A donor with 17 nuclei, in a field

An electron spin 1/2 has H = 100 Sᶻ + Σ A S·I (model values, MHz) with 1 × ³¹P (I = 1/2, A = 50), 2 × ²⁹Si (I = 1/2, A = 15), 2 × ²⁹Si (I = 1/2, A = 5), 6 × ²⁹Si (I = 1/2, A = 4) and 6 × ²⁹Si (I = 1/2, A = 1). Bound the lowest energy E at M = Sᶻ + Σ Iᶻ = −5, 0 and 5.

Bounds are rounded outwards (lower ones down, upper ones up), and the pieces' minima and the coefficients in Hψ/ψ are rounded down. Gains and percentages come from the printed bounds.

A star of bonds has no sign problem, so by Perron–Frobenius each group's total spin K is maximal in the lowest state, K = (1/2, 1, 1, 3, 3). Give each a piece A S·K + βSᶻ − μm, with m = Sᶻ + Kᶻ. These sum to H − μM if Σβ = 100 + 4μ, and then E ≥ μM + the sum of their minima. Their lower Breit–Rabi levels are −A/4 − μm − ½√(A²(K+½)² + 2Aβm + β²), or AK/2 ± β/2 − μm in the stretched states m = ±(K+½). With μ = 0, β = (68, 21, 7, 3, 1) gives E ≥ −54.702 − 21.515 − 7.172 − 9.140 − 2.387 = −94.916 at every M.

Barta's bound is E ≥ min Hψ/ψ for any ψ > 0, with the off-diagonal elements made negative. View a group as 2K qubits with n up, and take ψ = Π zⁿ. To the diagonal energy, flip-flops add −Σ|A|z(2K − n)/2 with the electron up, and −Σ|A|n/(2z) with it down.

M = −5. The basis state Sᶻ = −1/2, Kᶻ = (1/2, 1, 0, −3, −3) gives E ≤ −(100 + 50×1/2 + 15×1 − 4×3 − 1×3)/2 = −62.5. With μ = −4.4 the minima are:
  A = 50, β = 43, at m = 0: −12.5 − ½√(50² + 43²) ≥ −45.474
  A = 15, β = 16, at m = 1/2: −3.75 + 2.2 − ½√(22.5² + 240 + 16²) ≥ −17.380
  A = 5, β = 7, at m = −1/2: −1.25 − 2.2 − ½√(7.5² − 35 + 7²) ≥ −7.641
  A = 4, β = 17.4, at m = −5/2: −1 − 11 − ½√(14² − 348 + 17.4²) ≥ −18.140
  A = 1, β = −1, at m = −7/2 (stretched): 1.5 + 0.5 − 15.4 ≥ −13.400
So E ≥ −45.474 − 17.380 − 7.641 − 18.140 − 13.400 + 22 = −80.035. With z = (2.26, 2.26, 1.05, 0.692, 0.114), Hψ/ψ is at least:
  electron up, Σn = 3: −84.296 + 81.5n₁ + 24.45n₂ + 5.125n₃ + 3.384n₄ + 0.557n₅, least at (0, 0, 0, 0, 3): −82.625
  electron down, Σn = 4: −20 − 36.062n₁ − 10.819n₂ − 4.881n₃ − 4.891n₄ − 4.886n₅, least at (1, 2, 0, 1, 0): −82.591
So E ≥ −82.625 by Barta. Diagonalizing 73 states certifies [−69.6127, −69.6126], with ⟨Kᶻ⟩ ≈ (0.44, 0.96, −0.20, −2.77, −3.00).

M = 0. The basis state Sᶻ = −1/2, Kᶻ = (1/2, 1, 1, 1, −3) gives E ≤ −(100 + 50×1/2 + 15×1 + 5×1 + 4×1 − 1×3)/2 = −73. With μ = −1.2 the minima are:
  A = 50, β = 57.2, at m = 0: −12.5 − ½√(50² + 57.2²) ≥ −50.487
  A = 15, β = 16, at m = 1/2: −3.75 + 0.6 − ½√(22.5² + 240 + 16²) ≥ −18.980
  A = 5, β = 5, at m = 1/2: −1.25 + 0.6 − ½√(7.5² + 25 + 5²) ≥ −5.804
  A = 4, β = 13, at m = 3/2: −1 + 1.8 − ½√(14² + 156 + 13²) ≥ −10.613
  A = 1, β = 4, at m = −7/2 (stretched): 1.5 − 2 − 4.2 ≥ −4.700
So E ≥ −50.487 − 18.980 − 5.804 − 10.613 − 4.700 = −90.584. With z = (2.3, 2.3, 2.3, 2.3, 1), Hψ/ψ is at least:
  electron up, Σn = 8: −114.1 + 82.5n₁ + 24.75n₂ + 8.25n₃ + 6.6n₄ + n₅, least at (0, 0, 0, 2, 6): −94.9
  electron down, Σn = 9: −20 − 35.87n₁ − 10.761n₂ − 3.587n₃ − 2.87n₄ − n₅, least at (1, 2, 2, 4, 0): −96.046
So E ≥ −96.046 by Barta. Diagonalizing 214 states certifies [−79.2932, −79.2931], with ⟨Kᶻ⟩ ≈ (0.46, 0.98, 0.88, 1.13, −2.99).

M = 5. The basis state Sᶻ = −1/2, Kᶻ = (1/2, 1, 1, 3, 0) gives E ≤ −(100 + 50×1/2 + 15×1 + 5×1 + 4×3)/2 = −78.5. With μ = −0.4 the minima are:
  A = 50, β = 64.2, at m = 0: −12.5 − ½√(50² + 64.2²) ≥ −53.187
  A = 15, β = 19.8, at m = 1/2: −3.75 + 0.2 − ½√(22.5² + 297 + 19.8²) ≥ −20.837
  A = 5, β = 6.6, at m = 1/2: −1.25 + 0.2 − ½√(7.5² + 33 + 6.6²) ≥ −6.813
  A = 4, β = 3.2, at m = 3/2: −1 + 0.6 − ½√(14² + 38.4 + 3.2²) ≥ −8.221
  A = 1, β = 4.6, at m = −1/2: −0.25 − 0.2 − ½√(3.5² − 4.6 + 4.6²) ≥ −3.134
So E ≥ −53.187 − 20.837 − 6.813 − 8.221 − 3.134 − 2 = −94.192. With z = (2.87, 2.87, 6.87, 8.84, 38.3), Hψ/ψ is at least:
  electron up, Σn = 13: −350.13 + 96.75n₁ + 29.025n₂ + 19.675n₃ + 19.68n₄ + 19.65n₅, least at (0, 0, 2, 5, 6): −94.48
  electron down, Σn = 14: −20 − 33.711n₁ − 10.114n₂ − 2.864n₃ − 2.227n₄ − 0.514n₅, least at (1, 2, 2, 6, 3): −94.571
So E ≥ −94.571 by Barta. Diagonalizing 73 states certifies [−84.0286, −84.0285], with ⟨Kᶻ⟩ ≈ (0.47, 0.99, 1.00, 3.00, 0.01).

Each bound's distance from the upper end of E's enclosure, relative to that end's gain below the basis state. The last two bounds optimize a log ψ that is quadratic in the n's:
M | gain | pieces | Barta | quadratic, lower | quadratic, upper
−5 | 7.1126 | 147% | 183% | −70.28 (9.4%) | −69.6067 (0.083%)
0 | 6.2931 | 179% | 266% | −79.92 (10%) | −79.2893 (0.060%)
5 | 5.5285 | 184% | 191% | −84.21 (3.3%) | −84.0285 (<0.01%)